Two-sided bounds on the ionization energies of SbN

SbN has a bond of 1.82 Å, with z pointing from Sb to N. Ĥ is the Coulomb Hamiltonian of 10 electrons (20 more are frozen) in 9 orbitals: 5σ² 6σ² 7σ² 3π⁴ of Hartree–Fock (RHF) in def2-TZVP (whose core potential replaces a further 28 electrons, not counted in the labels), and the span of their 4 most occupied MP2 natural virtuals. Its rounded integrals define a finite-basis problem, not the continuum one. Energies are in eV, with totals counted from E(RHF) = −293.619 Eh. The Fock levels are 5σ −27.82, 6σ −16.92, 7σ −11.34, 3π −9.97, 4π 2.62, 8σ 10.17 and 9σ 22.97. Percentages are uncertified weights of vectors in excitations i → a of the RHF determinant (only the largest are listed).

ψ is the lowest of 1436 ¹A₁ states (in C₂v). Bound the vertical ionization energies I₁ ≤ I₂ ≤ …, counted within each symmetry, to ²B₂ and ²A₁ states of SbN⁺ in the same orbitals, with trial spaces of up to n + 1 holes and n particles (1h, 2h1p, …) and sharp floors under higher levels. Bounds are rounded outwards. Widths are taken from the printed bounds; other table entries, intermediate steps and diagnostics use unrounded values.

As exceptions, the intervals for I + ε and comparisons between bounds come from the printed numbers. In the tables, the Ritz value θ₁ is an upper bound, and so is rounded up.

A converged Temple bound fixes ψ's energy at −4.7418. Counted from there, Ritz values θ_j are upper bounds on I_j. Let W be the Gram matrix of their residuals, with W₁₁ = σ₁². Let β_m be level m + 1, rounded down after an untimed diagonalization and proved by a Cholesky factorization, so that I_(m+1) ≥ β_m. If θ_m < β_m, the eigenvalues of the m×m matrix θ_j δ_jk − W_jk/√((β_m − θ_j)(β_m − θ_k)) are lower bounds on I₁ to I_m (Lehmann; Temple for m = 1).

²B₂ has 2200 states, beginning with 84% 3π hole, 86% 3π² → 4π, 91% 3π² → 4π and 45% 3π² → 4π, and β₁ = 14.21, β₂ = 15.23 and β₃ = 15.71. The bare 3π hole has θ = 9.971 + 4.742, and 22% of its variance is from 2h1p terms; its largest part is 17% 7σ 3π² → 4π 8σ. At 5h4p, θ₁ = 10.050, θ₂ = 14.231, W₁₁ = 3.771, W₂₂ = 1.547 and |W₁₂| = 0.3155. Temple gives I₁ ≥ 10.050 − 3.771/(14.21 − 10.050) ≈ 9.14. For m = 2 the diagonal is 10.050 − 3.771/5.180 = 9.32 and 14.231 − 1.547/0.999 = 12.68, and the coupling 0.3155/√(5.180×0.999) = 0.139, so I₁ ≥ 9.31 and I₂ ≥ 12.68.
space | size | ms | θ₁ | σ₁ | I₁ ≥ (m = 1) | I₁ ≥ (m = 2) | I₁ ≥ (m = 3) | I₂ without β₁
1h | 1 | 4 | 14.72 | 13.8 | – | – | – | –
2h1p | 26 | 17 | 13.02 | 10.9 | −85.59 | – | – | ≤ 16.86
3h2p | 200 | 11 | 10.68 | 6.22 | −0.29 | – | – | ≤ 15.53
4h3p | 725 | 43 | 10.21 | 3.48 | 7.18 | 1.03 | −14.69 | [7.82, 14.40]
5h4p | 1475 | 380 | 10.06 | 1.94 | 9.14 | 9.31 | 9.38 | [12.68, 14.24]
6h5p | 2000 | 730 | 10.007 | 0.487 | 9.950 | 9.961 | 9.965 | [14.08, 14.22]
At 6h5p, m = 3 is 1.4 times as tight as Temple. At 4h3p, m = 3 is 8.2 times looser than Temple.

²A₁ has 2308 states, beginning with 74% 7σ hole, 61% 7σ 3π → 4π, 80% 7σ 3π → 4π and 84% 7σ 3π → 4π, and β₁ = 13.69, β₂ = 15.14 and β₃ = 15.47. The bare 7σ hole has θ = 11.343 + 4.742, and 34% of its variance is from 2h1p terms; its largest part is 26% 7σ 3π² → 4π². At 4h3p, Temple gives I₁ ≥ 10.010 − 3.623²/(13.69 − 10.010) ≈ 6.44.
space | size | ms | θ₁ | σ₁ | I₁ ≥ (m = 1) | I₁ ≥ (m = 2) | I₁ ≥ (m = 3)
1h | 3 | 11 | 16.09 | 15.5 | – | – | –
2h1p | 37 | 10 | 12.66 | 9.95 | −83.39 | – | –
3h2p | 229 | 12 | 10.86 | 7.46 | −8.80 | −471 | –
4h3p | 767 | 51 | 10.02 | 3.62 | 6.44 | −5.44 | −506
5h4p | 1541 | 350 | 9.87 | 2.40 | 8.35 | 8.76 | 8.60
6h5p | 2079 | 800 | 9.80 | 0.772 | 9.63 | 9.67 | 9.68
At 6h5p, m = 3 is 1.4 times as tight as Temple. At 4h3p, m = 3 is 140 times looser than Temple.

The best bounds, including those from β, compare with Koopmans' theorem (ε is the Fock level, as rounded) as follows, for the distinct tabulated levels enclosed to within 2 eV:
state | largest part | I | width/I | Koopmans' −ε | I + ε
1 ²A₁ | 74% 7σ hole | [9.68, 9.80] | 1.2% | 11.34 | [−1.66, −1.54]
1 ²B₂ | 84% 3π hole | [9.965, 10.007] | 0.42% | 9.97 | [−0.005, 0.037]
2 ²B₂ | 86% 3π² → 4π | [14.21, 14.22] | 0.070% | – | –

So 1 ²A₁ lies at least 0.165 eV below 1 ²B₂, against Koopmans' order.